Seven pairs in 14 levels of a Dirac cone, with constant pairing

A grain has 14 twofold levels at ε₁, …, ε₁₄ = 0, 0.5, 1.1, 1.7, 2.5, 3.4, 4.7, 8.3, 9.6, 10.5, 11.3, 11.9, 12.5, 13. With b_i† creating a pair in level i and n_i = b_i†b_i = 0 or 1, H = Σ 2ε_i n_i − Σ G_ij b_i†b_j, where G_ij = 0.5 for all i and j. Bound the lowest energy E of 14 electrons that are all paired (3,432 states).

Bounds are rounded outwards (lower ones down, upper ones up). Gaps come from the printed numbers.

The best single filling of seven levels gives E ≤ 27.8 − 3.5 = 24.3. Second-order perturbation theory lowers that by 0.5²/7.2 + 0.5²/9.8 + 0.5²/9.8 + 0.5²/11.6 + … (49 terms) ≈ 0.730, to 23.570, which the bounds below show to be over E. ⟨H⟩ is linear in the positive matrix P_ij = ⟨b_i†b_j⟩ of trace 7, and a single pair's energies are ≥ −1.82, 0.52, 1.76, 3.03, …, so E ≥ 7·(−1.82) = −12.74. Yang's cap of 7·8/14 = 4 on P's eigenvalues gives E ≥ 4·(−1.82) + 3·0.52 ≥ −5.72.

Projected BCS gives E ≤ 23.136 and diagonalization gives E ≤ 23.100, a gain of 1.2 on the single filling, and gaps are shares of that. Minimizing ⟨H⟩ under more and more conditions that every state obeys (⪰ 0 marks a Gram matrix) gives lower bounds:
(1) P ⪰ 0, ⟨n_i⟩ ≤ 1 and Σ⟨n_i⟩ = 7 (105 moments, 40 ms): E ≥ −3.066, gap 2181%. This optimum has |P(1,2)| = 1.00, above √((1 − ⟨n₁⟩)(1 − ⟨n₂⟩)) = √((1 − 1.00)(1 − 1.00)), which (2) forbids.
(2) Holes, ⟨b_i b_j†⟩ ⪰ 0 (105 moments, 40 ms): E ≥ 23.025, gap 6.3%.
(3) Positive density matrices for all 91 sets of two levels (196 moments, 0.3 s): E ≥ 23.025, no gain to these digits.
(4) ⟨n_i n_j⟩ ⪰ 0 and Σ_j ⟨n_i n_j⟩ = 7⟨n_i⟩ (196 moments, 0.3 s): E ≥ 23.064, gap 3.0%.
(5) The 28 matrices ⟨m b_i†b_j + (1 − m) b_j b_i†⟩ ⪰ 0, with m = n_k or 1 − n_k and i, j ≠ k (196 moments, 0.4 s): E ≥ 23.064, no gain to these digits.
(6) Both halves of (5) separately, with Σ_(k≠i,j) ⟨n_k b_i†b_j⟩ = 6 P_ij for i ≠ j (1,288 moments, 2 s): E ≥ 23.071, gap 2.4%.
At (5), dropping (2) gives 23.024, (3) gives 23.025 and (4) gives 23.025.

Some of the moments at some of these optima (uncertified), beside the trial states':
optimum | (1) | (2) | (4) | (6) | projected BCS | diagonalization
⟨n₁⟩ | 1.00 | 0.99 | 0.99 | 0.99 | 0.99 | 0.99
⟨n₄⟩ | 1.00 | 0.98 | 0.98 | 0.98 | 0.99 | 0.99
⟨n₅⟩ | 1.00 | 0.98 | 0.98 | 0.98 | 0.98 | 0.98
⟨n₆⟩ | 1.00 | 0.97 | 0.97 | 0.97 | 0.98 | 0.97
⟨n₇⟩ | 0.58 | 0.95 | 0.95 | 0.95 | 0.96 | 0.96
⟨n₈⟩ | 0.11 | 0.05 | 0.05 | 0.05 | 0.04 | 0.04
⟨n₉⟩ | 0.08 | 0.03 | 0.03 | 0.03 | 0.02 | 0.03
⟨n₁₀⟩ | 0.06 | 0.02 | 0.02 | 0.02 | 0.02 | 0.02
⟨n₁₁⟩ | 0.05 | 0.02 | 0.02 | 0.02 | 0.01 | 0.01
⟨n₁₄⟩ | 0.04 | 0.01 | 0.01 | 0.01 | 0.01 | 0.01
P(7,1) | 0.76 | 0.02 | 0.02 | 0.02 | 0.02 | 0.02
P(7,6) | 0.76 | 0.04 | 0.03 | 0.03 | 0.03 | 0.03
P(7,8) | 0.25 | 0.14 | 0.15 | 0.14 | 0.11 | 0.12
P(7,9) | 0.21 | 0.11 | 0.10 | 0.10 | 0.08 | 0.09
P(7,14) | 0.15 | 0.06 | 0.05 | 0.05 | 0.05 | 0.05
P's top eigenvalue | 7.00 | 1.27 | 1.23 | 1.23 | 1.20 | 1.21

So E is 23.071 to 23.100, with the lower bound from step (6), whose own certificate isn't printed. Other sectors are bounded by separate runs of step (6) and of the trial states. With levels 7 and 8 blocked by single electrons (energy 4.7 + 8.3) and six pairs in the rest, the total is 27.754 to 27.759. Breaking that pair changes the energy by 4.654 to 4.688, against 3.6 without interaction. With levels 6 and 8 blocked by single electrons (energy 3.4 + 8.3) and six pairs in the rest, the total is 29.012 to 29.020. Breaking that pair changes the energy by 5.912 to 5.949, against 4.9 without interaction.